Frustrating spins 1/2 on an octahedron

All 6 sites have spin s = 1/2. H = Σ J Sᵢ·Sⱼ over 12 bonds:
J = 4 on 1–5, 3–6
J = 3 on 2–5, 2–6, 4–5, 4–6
J = x on 1–2, 1–3, 1–4, 2–3, 3–4, 5–6
As x rises from 0, bound the first point x* at which the ground state's total spin changes.

Bounds are rounded outwards (lower ones down, upper ones up), and the intercepts and slopes of the states' lines are rounded up. Percentages come from the printed bounds.

Write H = A + xB. For x ≤ 0, Lieb–Mattis applies to the sublattices {1,2,3,4} and {5,6}, of spins 4×1/2 = 2 and 2×1/2 = 1, so S = 1. Let E be the lowest energy with S = 1, and F that of the other 3 sectors. Certified diagonalization (<0.1 s) gives, at x = 0:
S | multiplets | energy ≥ | slope ⟨B⟩ ≤
0 | 5 | −6.606 | −0.667
1 | 9 | −8.318 | 1.226
2 | 5 | −2.646 | 1.445
3 | 1 | 4.999 | 1.501

Split B into solvable pieces, with S(…) summing spins:
  0.5 S(1,3)·S(2,4) ≥ −0.5×1×(1 + 1) = −1
  0.25 S(1,2,3)² ≥ 0.25×(1/2)×(3/2) = 0.1875; likewise S(1,3,4)²
  S₅·S₆ ≥ −(1/2)×(1/2 + 1) = −0.75
Pairs in several pieces get their full J: 2×0.5 = 1 on 1–2, 1–3 (and pairs equivalent by symmetry). Subtract the squares' s(s+1) terms, 1.5×0.75 = 1.125. So B ≥ −1 + 2×0.1875 − 0.75 − 1.125 = −2.5. By Weyl, F ≥ −6.606 − 2.5x while E's state at x = 0 gives E ≤ −8.317 + 1.226x, so x* ≥ 1.711/3.726 ≥ 0.459.

E and F are concave, so they lie above their chords and below their states' lines ⟨A⟩ + x⟨B⟩. The spin holds while one of E's lines is under F's chords, and has changed once one of F's lines is under E's chords. A coarse scan first finds the spin changed at x = 1.5, so start there.
x = 1.5: E ≥ −6.851 with line −7.688 + 0.559x, and F ≥ −7.751 (S = 0) with line −6.399 − 0.899x.
  −8.317 + 1.226x minus F's chord is −1.711 at 0 and 1.273 at 1.5, so x* ≥ 1.5×1.711/2.984 ≥ 0.86.
  −6.399 − 0.899x minus E's chord is 1.919 at 0 and −0.8965 at 1.5, so x* ≤ 1.5×1.919/2.8155 ≤ 1.03.
x = 0.9: E ≥ −7.318 with line −8.177 + 0.956x, and F ≥ −7.251 (S = 0) with line −6.551 − 0.775x.
  [0, 0.9] is safe: at worst, at 0.9, −7.316 < −7.251.
  −8.177 + 0.956x minus F's chord is −0.0656 at 0.9 and 1.008 at 1.5, so x* ≥ 0.9 + 0.6×0.0656/1.0736 ≥ 0.9366.
  −6.551 − 0.775x minus E's chord is 0.0695 at 0.9 and −0.8625 at 1.5, so x* ≤ 0.9 + 0.6×0.0695/0.932 ≤ 0.9448.
x = 0.95: E ≥ −7.2701 with line −8.1546 + 0.9312x, and F ≥ −7.2891 (S = 0) with line −6.5439 − 0.7842x.
  −8.1546 + 0.9312x minus F's chord is −0.06552 at 0.9 and 0.01914 at 0.95, so x* ≥ 0.9 + 0.05×0.06552/0.08466 ≥ 0.9386.
  −6.5439 − 0.7842x minus E's chord is 0.06832 at 0.9 and −0.01879 at 0.95, so x* ≤ 0.9 + 0.05×0.06832/0.08711 ≤ 0.9393.

So 0.9386 ≤ x* ≤ 0.9393. The width is 0.075% of the lower end, and Weyl's bound reached 49% of that end. To first order in x, S = 0 would cross at (−6.606 + 8.318)/(1.226 + 0.667) ≈ 0.904. Classical spins start to cant near 0.551. Further diagonalization finds a ground state with S = 0 at x = 0.942, 1.5, 3, 4.5, 6, 9, 15 and 30.